The best order of 5 unequal ions in a linear harmonic trap

5 classical particles move on the x axis: 2 of kind A (charge q = 2, trap energy 0.5x²), 2 of kind B (charge q = 3, trap energy 0.5x²) and 1 of kind C (charge q = 6, trap energy 0.5x²). A pair at distance r adds qq′/r. Find the order in the ground state, and enclose its energy E₀.

Bounds, including the cost of other orders, are rounded outwards (lower ones down, upper ones up), and the closest rival's energy down and its slack up. Percentages come from the printed bounds.

Clusters first. Write each trap energy as kx²/2. The k total 5, so Lagrange's identity bounds the trap energy below by Σ_pairs kk′r²/10, and each pair can be minimized alone.
pair | number | energy | best r | minimum
AA | 1 | (1/10)r² + 4/r | 2.714 | 2.2104
AB | 4 | (1/10)r² + 6/r | 3.107 | 2.8965
AC | 2 | (1/10)r² + 12/r | 3.915 | 4.5979
BB | 1 | (1/10)r² + 9/r | 3.557 | 3.7954
BC | 2 | (1/10)r² + 18/r | 4.481 | 6.0249
So E₀ ≥ 38.83. The sum of a triple's three such pair energies has the minimum (certified as below) AAB 8.775 (×2), AAC 12.184 (×1), BAB 10.331 (×2), BAC 14.200 (×4), BBC 17.175 (×1). Each pair lies in 3 triples, and dividing the total by 3 gives E₀ ≥ 41.45. The 5 clusters of 4, divided by 3, give 43.71.

In a fixed order each pair energy is convex in x′ − x, so it lies above its tangent at trial positions, a constant force qq′/r². The particles then decouple. With G the net force on one from the others, minimizing kx²/2 − Gx gives E ≥ E_trial − Σ (kx − G)²/(2k) for that whole order. Take BBAAC at −3.49, −1.55, −0.03, 1.3, 3.77. For each later particle, a row gives the distance, the pair energy and the force on that particle.
B₁ | 1.94, 4.63918, 2.391 | 3.46, 1.7341, 0.501 | 4.79, 1.25261, 0.262 | 7.26, 2.47934, 0.342
B₂ | 1.52, 3.94737, 2.597 | 2.85, 2.10526, 0.739 | 5.32, 3.38346, 0.636
A₃ | 1.33, 3.00752, 2.261 | 3.8, 3.15789, 0.831
A₄ | 2.47, 4.8583, 1.967
particle | G | kx | slack
B₁ | −3.496 | −3.49 | 1.8×10⁻⁵
B₂ | −1.581 | −1.55 | 0.00048
A₃ | 0.006 | −0.03 | 0.00065
A₄ | 1.295 | 1.3 | 1.3×10⁻⁵
C₅ | 3.776 | 3.77 | 1.8×10⁻⁵
The rows' pair energies sum to 10.10523 + 9.43609 + 6.16541 + 4.8583, and the trap adds 15.24320. The minimum for BBAAC is therefore in [45.8070, 45.8083].

trial for BBAAC | lower | upper | gap/E₀
equal spacing 1.8 from −3.6, matched to the equilibrium | 37.1 | 47.1 | 22%
equilibrium rounded to 0.1 | 45.65 | 45.83 | 0.39%
equilibrium rounded to 0.01 | 45.8070 | 45.8083 | 0.0028%
equilibrium rounded to 0.001 | 45.808097 | 45.808111 | 3.1×10⁻⁵%
Measured from the final upper bound, the cluster bounds leave 15%, 9.5% and 4.6%.

The closest rival, BAABC, taken at −3.34, −1.57, −0.27, 1.25, 3.93, has the unbalanced forces 0.02, −0.033, −0.004, 0.023, −0.006, so it can't go below its energy less its slack, 46.038 − 0.002 = 46.036. Certifying all 16 orders (up to reflection) at their equilibria, in interval arithmetic, took 0.03 s.
rank | order | spacings | E, at least
1 | BBAAC | 1.94, 1.53, 1.33, 2.47 | 45.808108
2 | BAABC | 1.76, 1.30, 1.52, 2.68 | 46.038
3 | BABAC | 1.76, 1.48, 1.52, 2.47 | 46.231
4 | ABABC | 1.58, 1.52, 1.53, 2.67 | 47.42
5 | ABBAC | 1.57, 1.71, 1.51, 2.47 | 47.65
6 | AABBC | 1.42, 1.45, 1.73, 2.67 | 47.99
7 | BAACB | 1.76, 1.31, 1.98, 2.35 | 49.54
8 | ACABB | 1.94, 2.01, 1.54, 1.92 | 50.65
9 | BACAB | 1.76, 1.89, 1.89, 1.76 | 50.73
10 | ABACB | 1.57, 1.52, 1.99, 2.34 | 51.00
11 | ACBAB | 1.93, 2.23, 1.47, 1.75 | 51.22
12 | AABCB | 1.41, 1.44, 2.21, 2.33 | 51.67
13 | ABCAB | 1.55, 2.14, 1.88, 1.75 | 52.33
14 | AACBB | 1.41, 1.84, 2.17, 1.91 | 52.42
15 | ABBCA | 1.55, 1.70, 2.23, 1.92 | 52.73
16 | ABCBA | 1.54, 2.13, 2.13, 1.54 | 53.96
The first equilibrium's energy is at most 45.808109. So 45.808108 ≤ E₀ ≤ 45.808109, and the ground state is BBAAC. Any inequivalent order costs at least 0.22 more, about 0.48% of E₀.